Weighted clusters for the spin-1/2 XXZ model on a modulated diamond lattice, J = (0.4, −1, 0.3), Δ = 0.5

Spins 1/2 sit on an infinite diamond lattice with a periodic pattern of couplings. Its 3D cell has six sites (A1, A2, B, C1, C2, D), and B(0,−1,0) is B shifted by (0,−1,0) cells. Each cell's twelve bonds form three symmetry classes:
class 1, J₁ = 0.4: A1–B, A1–B(0,−1,0), A2–B, A2–B(−1,0,0) (making sheets)
class 2, J₂ = −1: A1–C1, A1–C1(1,0,0), A2–C2, A2–C2(0,1,0) (making chains)
class 3, J₃ = 0.3: C1–D, C1–D(0,1,0), C2–D(0,0,−1), C2–D(−1,0,−1) (making sheets)
H = Σ J (SˣᵢSˣⱼ + SʸᵢSʸⱼ + Δ SᶻᵢSᶻⱼ) counts each bond once, with Δ = 0.5 and ħ = 1. Bound the ground-state energy per site, e.

Bounds are rounded outwards (lower ones down, upper ones up). Unless stated otherwise, gaps and percentages come from the printed numbers.

Let t₁, t₂, t₃ be the means of ⟨SˣSˣ + SʸSʸ⟩ over each class and z₁, z₂, z₃ those of ⟨SᶻSᶻ⟩ over each class. Then e = (4/15)t₁ − (2/3)t₂ + 0.2 t₃ + (2/15)z₁ − (1/3)z₂ + 0.1 z₃. One bond splits by its total Sᶻ, with levels −0.25, 0.15, 0.05 in class 1; −0.375, 0.625, −0.125 in class 2; −0.1875, 0.1125, 0.0375 in class 3. Term by term, e ≥ −(2/3) × 0.25 − (2/3) × 0.375 − (2/3) × 0.1875 > −0.5417.

Any state bounds e from above. These repeat a unit along the given cell vectors, perhaps with commuting or disjoint gates on top, so that interval arithmetic can evaluate them on the infinite lattice.
optimized unit | repeated by | e ≤
six unentangled spins | (1,0,0) (0,1,0) (0,0,1) | −0.2833
six spins with 12 commuting gates exp(−iθSᶻSᶻ), one a bond, in local axes | (1,0,0) (0,1,0) (0,0,1) | −0.3023
one 16-site and one 8-site cluster | (2,0,0) (1,0,1) (0,2,0) | −0.2952
one 16-site and one 8-site cluster joined by six 4-site gates | (2,0,0) (1,0,1) (0,2,0) | −0.3014

For Anderson's cluster bound, spread one cell's total couplings, 1.6 for t₁, −4 for t₂, 1.2 for t₃, 0.8 for z₁, −2 for z₂ and 0.6 for z₃, over the matching terms in a cluster, to make an operator W. Averaged over its symmetry copies, ⟨W⟩ = 6e in the ground state, so e ≥ λ/6 for its lowest eigenvalue λ. The weights can be tuned, and other terms added with weights that cancel over equivalent places, since neither changes that average. These are five of 38 clusters tried with tuned weights, each the best trade-off of bound and simplicity in its size range, except IV, picked as a weaker contrast:
I, C1 with its four neighbours and three further sites: C1, A1(−1,0,0), A1, D, D(0,1,0), C1(−1,0,0), B(−1,0,0), B(−1,−1,0)
II, C1 with its four neighbours and five further sites: C1, A1(−1,0,0), A1, D, D(0,1,0), C1(−1,0,0), B(−1,0,0), B(−1,−1,0), B, B(0,−1,0)
III, C1 with its four neighbours and six further sites: C1, A1, A1(−1,0,0), D, D(0,1,0), C1(1,0,0), C1(−1,0,0), B, B(−1,0,0), B(0,−1,0), B(−1,−1,0)
IV, A1 with its four neighbours and seven further sites: A1, B, B(0,−1,0), A2, A2(1,0,0), A2(0,−1,0), A2(1,−1,0), C2, C2(1,0,0), D(0,0,−1), C1, C1(1,0,0)
V, C1 with its four neighbours and eight further sites: C1, A1, A1(−1,0,0), D, D(0,1,0), C1(1,0,0), C1(−1,0,0), B, B(−1,0,0), B(0,−1,0), B(−1,−1,0), A2, A2(0,−1,0)

The table has certified lower bounds on e, with the number of free weights in brackets. The gap is from a row's best bound to the best trial state's energy, relative to that energy's magnitude, 0.3023.
cluster | sites | bonds by class | equal weights | tuned weights | added pair terms | added four-site terms | gap | seconds
I | 8 | 2+3+2 | −0.3384 | −0.3311 (4) | −0.3300 (8) | −0.3299 (30) | 9.1% | 0.6
II | 10 | 4+3+2 | −0.3316 | −0.3267 (6) | −0.3242 (22) | not run | 7.2% | 1
III | 11 | 4+4+2 | −0.3307 | −0.3242 (2) | −0.3221 (6) | not run | 6.5% | 0.6
IV | 12 | 6+6+2 | −0.3376 | −0.3342 (4) | −0.3325 (8) | not run | 10% | 1
V | 13 | 8+4+2 | −0.3371 | −0.3219 (4) | −0.3201 (12) | not run | 5.9% | 3
On V, tuned weights close 44% of the gap from −0.3371 and added pair terms 5.2%. The 11 sites of III beat the 12 of IV by 0.0104.

Number the sites of V from 1 to 13. Each row's terms share its weight evenly.
for | terms | equal weight | mean in a ground state of that W | tuned weight
t₁ | 2–8, 2–10, 3–9, 3–11 | 0.8 | −0.227 | 1.3
t₁ | 8–12, 9–12, 10–13, 11–13 | 0.8 | −0.343 | 0.3
t₂ | 1–2, 1–3 | −2 | 0.240 | −3.5
t₂ | 2–6, 3–7 | −2 | 0.353 | −0.5
t₃ | 1–4, 1–5 | 1.2 | −0.325 | 1.2
z₁ | 2–8, 2–10, 3–9, 3–11 | 0.4 | −0.032 | 0.7
z₁ | 8–12, 9–12, 10–13, 11–13 | 0.4 | −0.129 | 0.1
z₂ | 1–2, 1–3 | −1 | −0.022 | −2.1
z₂ | 2–6, 3–7 | −1 | −0.105 | 0.1
z₃ | 1–4, 1–5 | 0.6 | −0.086 | 0.6
Equal weights let t₂ be 0.240 on 1–2 but 0.353 on the equivalent 2–6. Tuning gives these two terms the weights −1.8 and −0.25, and both means become 0.267 in a mixture of the tuned W's lowest states. For total Sᶻ = 1/2, 3/2, 5/2, 7/2, 9/2, W's lowest levels are −1.9320, −1.8982, −1.8276, −1.7105, −1.4789, and no other sector goes below the least of them. With these rounded weights, interval Cholesky factorization proves W ≥ −1.9320, so e ≥ −0.3220. The table's −0.3219 comes from a separate certificate, with the weights tuned to seven decimals.

That optimum still tells apart operators that the lattice makes equivalent. Added terms equalize the sets (a), (b) and (c) in turn, each the best of up to four tried, using three of the eight further free weights.
set | added terms | mean just before its turn | weight
(a) | SˣSˣ + SʸSʸ on 1–8, 1–9, 1–10, 1–11 | −0.238 | 0.85
(a) | SˣSˣ + SʸSʸ on 6–8, 6–10, 7–9, 7–11 | −0.263 | −0.85
(b) | Sᶻ₁Sᶻ₈, Sᶻ₁Sᶻ₉, Sᶻ₁Sᶻ₁₀, Sᶻ₁Sᶻ₁₁ | −0.013 | −0.34
(b) | Sᶻ₆Sᶻ₈, Sᶻ₇Sᶻ₉, Sᶻ₆Sᶻ₁₀, Sᶻ₇Sᶻ₁₁ | −0.003 | 0.34
(c) | Sᶻ₂Sᶻ₉, Sᶻ₂Sᶻ₁₁, Sᶻ₃Sᶻ₈, Sᶻ₃Sᶻ₁₀ | −0.005 | 0.12
(c) | Sᶻ₁₀Sᶻ₁₂, Sᶻ₁₁Sᶻ₁₂, Sᶻ₈Sᶻ₁₃, Sᶻ₉Sᶻ₁₃ | −0.018 | −0.12
The ten earlier weights are now 1.12, 0.48, −2.49, −1.51, 1.2, 1.05, −0.25, −1.01, −0.99, 0.6. With this rounding, W ≥ −1.9216, so e ≥ −0.3203, a gain of 0.0017. With unrounded weights, the three steps bring 75%, 17% and 8% of the gain. The table's −0.3201 comes from a separate certificate, with all twelve free weights tuned to seven decimals.

The best lower bound is the table's entry for V with added pair terms, whose certificate isn't printed. So −0.3201 ≤ e ≤ −0.3023, which is 0.0190 to 0.0368 below the unentangled state's −0.2833. Quantum Monte Carlo on 1536 sites at temperature 1/40 gives an uncertified −0.3059 ± 0.0001, 80% of the way from the lower bound to the upper.
uncertified mean | optimum of cluster V | best trial state | difference × coefficient in e
t₁ | −0.2964 | −0.2713 | 0.0067
t₂ | 0.2663 | 0.2691 | −0.0019
t₃ | −0.3029 | −0.2680 | 0.0070
z₁ | −0.0601 | −0.0394 | 0.0028
z₂ | −0.0330 | −0.0342 | 0.0004
z₃ | −0.0592 | −0.0311 | 0.0028
The last column adds up to 0.0178, which is cluster V's gap.

Retuning cluster III, without added terms, at other values of Δ gives these bounds, beside some of its uncertified means:
Δ | e ≥ | z₁ | z₂ | z₃
−0.1 | −0.3313 | −0.03 | −0.07 | −0.04
0.1 | −0.3262 | −0.04 | −0.06 | −0.04
0.3 | −0.3236 | −0.06 | −0.05 | −0.05
0.7 | −0.3285 | −0.08 | −0.01 | −0.08
0.9 | −0.3379 | −0.10 | 0.02 | −0.10
1.3 | −0.4042 | −0.22 | 0.20 | −0.23
Used as a trial state at another Δ, the original ground state has energy e + ((4/15)z₁ − (2/3)z₂ + 0.2 z₃)(Δ − 0.5), which can't be below that row's bound. Since e ≤ −0.3023, Δ = 0.9 gives (4/15)z₁ − (2/3)z₂ + 0.2 z₃ ≥ (−0.3379 + 0.3023)/0.4 ≥ −0.089 and Δ = −0.1 gives (4/15)z₁ − (2/3)z₂ + 0.2 z₃ ≤ (−0.3313 + 0.3023)/(−0.6) ≤ 0.049.